A one-dimensional complex A₃BC with contact forces

The real line holds three bosons A of mass 1 and charge −1, one particle B of mass 4 and charge 1 and one particle C of mass 2 and charge 1. H = Σpᵢ²/2mᵢ + Σgᵢⱼδ(xᵢ − xⱼ) over ten pairs (ħ = 1), with the charges' products g(AA) = 1, g(AB) = −1, g(AC) = −1 and g(BC) = 1. Is A₃BC stable, and where is the bottom E of its spectrum?

Decimal bounds are rounded outwards (lower ones down, upper ones up). Percentages come from the printed bounds.

A pair of reduced mass μ has the cusp exp(−κ|x|), with κ = −μg: κ(AA) = −1 × 1/2 = −1/2, κ(AB) = 1 × 4/5 = 4/5, κ(AC) = 1 × 2/3 = 2/3 and κ(BC) = −1 × 4/3 = −4/3. So AB is bound at −½ × 4/5 × 1 = −2/5 and AC is bound at −½ × 2/3 × 1 = −1/3.

Hall–Post: the internal kinetic energy is the sum of the pairs' relative ones with weights (mᵢ + mⱼ)/9, and each weight divides that pair's energy. Dropping the AA and BC repulsion leaves E ≥ −3 × (2/5)/(5/9) − 3 × (1/3)/(1/3) = −129/25 = −5.1600.

Barta: E is at least the least Hψ/ψ of any positive ψ. The product ψ of the ten cusps cancels every δ, and decays in each gap at the rate a = Σκ of the pairs spanning it. With vᵢ = −∂ᵢ ln ψ/mᵢ, the ten orderings up to reflection have
ordering | a | v | Hψ/ψ = −Σ½mv²
AAABC | 7/15, 29/15, 22/5, 2/3 | −7/15, −22/15, −37/15, 14/15, 1/3 | −152/25
AAACB | 7/15, 29/15, 22/5, 16/15 | −7/15, −22/15, −37/15, 5/3, 4/15 | −536/75
AABAC | 7/15, 29/15, −1/5, 2/3 | −7/15, −22/15, 8/15, −13/15, 1/3 | −56/25
AABCA | 7/15, 29/15, −1/5, 7/15 | −7/15, −22/15, 8/15, −1/3, 7/15 | −148/75
AACAB | 7/15, 29/15, −1/15, 16/15 | −7/15, −22/15, 1, −17/15, 4/15 | −668/225
AACBA | 7/15, 29/15, −1/15, 7/15 | −7/15, −22/15, 1, −2/15, 7/15 | −524/225
ABAAC | 7/15, −1/15, −1/5, 2/3 | −7/15, 2/15, 2/15, −13/15, 1/3 | −16/25
ABACA | 7/15, −1/15, −1/5, 7/15 | −7/15, 2/15, 2/15, −1/3, 7/15 | −28/75
ACAAB | 7/15, −1/5, −1/15, 16/15 | −7/15, 1/3, −2/15, −17/15, 4/15 | −76/75
BAAAC | 16/15, −1/15, −1/5, 2/3 | −4/15, 17/15, 2/15, −13/15, 1/3 | −32/25
The least value, in AAACB, proves E ≥ −536/75 ≥ −7.1467. The rate between AC and A₂B is −1/5, so ψ is not normalizable and is no trial state.

The v need not be a gradient. Squaring ∂ᵢ + mᵢvᵢ proves E ≥ −max Σ½mv² whenever the separation speeds of two neighbours, before and after their exchange, add up to at least −2g: −2 for AA, 2 for AB, 2 for AC and −2 for BC. The optimum rounds to this, with v reversed and negated in mirror images.
ordering | v | Σ½mv²
AAABC | 0, −0.43, −1.43, 0.46, 0 | 1.5381
AAACB | −0.01, −0.31, −1.31, 0.8, 0 | 1.54615
AABAC | −0.28, −1.28, −0.05, 0.06, 0.83 | 1.5541
AABCA | −0.22, −1.22, 0.36, −0.41, 0.82 | 1.5319
AACAB | −0.28, −1.28, −0.19, −0.3, 0.55 | 1.5445
AACBA | −0.11, −1.11, 0.62, −0.23, 0.92 | 1.5355
ABAAC | −0.89, −0.24, 0.53, −0.47, 0.88 | 1.53655
ABACA | −1.12, −0.25, 0.17, 0.44, 1.09 | 1.5543
ACAAB | −0.95, −0.5, 0.41, −0.59, 0.54 | 1.54255
BAAAC | −0.32, 1.03, 0.03, −0.97, 0.58 | 1.54255
In AACBA, for instance, AA has 2 × (−1) = −2, AC has 1.73 + 0.27 = 2 with ACABA, CB has −0.85 − 0.77 = −1.62 with AABCA and BA has 1.15 + 0.85 = 2 with AACAB. Hence E ≥ −1.5543.

For an upper bound, let the rate in a gap depend freely on the two groups that it separates: a = 0.7 for A–A₂BC, 1.6 for B–A₃C, 1.3 for C–A₃B, 1.9 for A₂–ABC, 0.94 for AB–A₂C, 0.81 for AC–A₂B and 3.6 for BC–A₃.
ordering | probability | v | Σ½mv² | contacts Σga
AAABC | 0.0162 | −0.7, −1.2, −1.7, 0.575, 0.65 | 3.494 | 0.7 + 1.9 − 3.6 + 1.3 = 0.3
AAACB | 0.0132 | −0.7, −1.2, −1.7, 1, 0.4 | 3.730 | 0.7 + 1.9 − 3.6 + 1.6 = 0.6
AABAC | 0.0721 | −0.7, −1.2, 0.2725, −0.49, 0.65 | 1.656 | 0.7 − 1.9 − 0.81 − 1.3 = −3.31
AABCA | 0.1339 | −0.7, −1.2, 0.2725, 0.055, 0.7 | 1.362 | 0.7 − 1.9 + 0.81 − 0.7 = −1.09
AACAB | 0.0505 | −0.7, −1.2, 0.48, −0.66, 0.4 | 1.733 | 0.7 − 1.9 − 0.94 − 1.6 = −3.74
AACBA | 0.1154 | −0.7, −1.2, 0.48, 0.06, 0.7 | 1.448 | 0.7 − 1.9 + 0.94 − 0.7 = −0.96
ABAAC | 0.1458 | −0.7, −0.06, 0.13, −0.49, 0.65 | 0.8032 | −0.7 − 0.94 + 0.81 − 1.3 = −2.13
ABACA | 0.2707 | −0.7, −0.06, 0.13, 0.055, 0.7 | 0.5087 | −0.7 − 0.94 − 0.81 − 0.7 = −3.15
ACAAB | 0.1184 | −0.7, −0.055, −0.13, −0.66, 0.4 | 0.7943 | −0.7 − 0.81 + 0.94 − 1.6 = −2.17
BAAAC | 0.0638 | −0.4, 0.66, 0.13, −0.49, 0.65 | 1.089 | −1.6 + 0.94 + 0.81 − 1.3 = −1.15
The unrounded entries give E ≤ −1.0845, and sums of 3, 8 and 24 such functions, with identical particles told apart and then symmetrized, give −1.1178, −1.1542 and −1.1756 (2.6 s).

Against E ≤ −1.1756, relative gaps are 339% for Hall–Post, 508% for Barta and 31% for the unrounded v, whose bound is −1.5415 (20 ms). Dropping the AA repulsion lowers that to −2.521. Dropping the BC repulsion lowers that to −1.812.

The same bound on the fragments gives thresholds of at least −1.2574 for A + A₂BC, at least −0.9359 for AB + A₂C, at least −0.9338 for AC + A₂B, at least −0.7840 for A₂ + ABC, at least −0.7130 for C + A₃B, at least −0.6572 for B + A₃C and 0 for BC + A₃. The upper bound is not below the value for A + A₂BC, so stability is left open.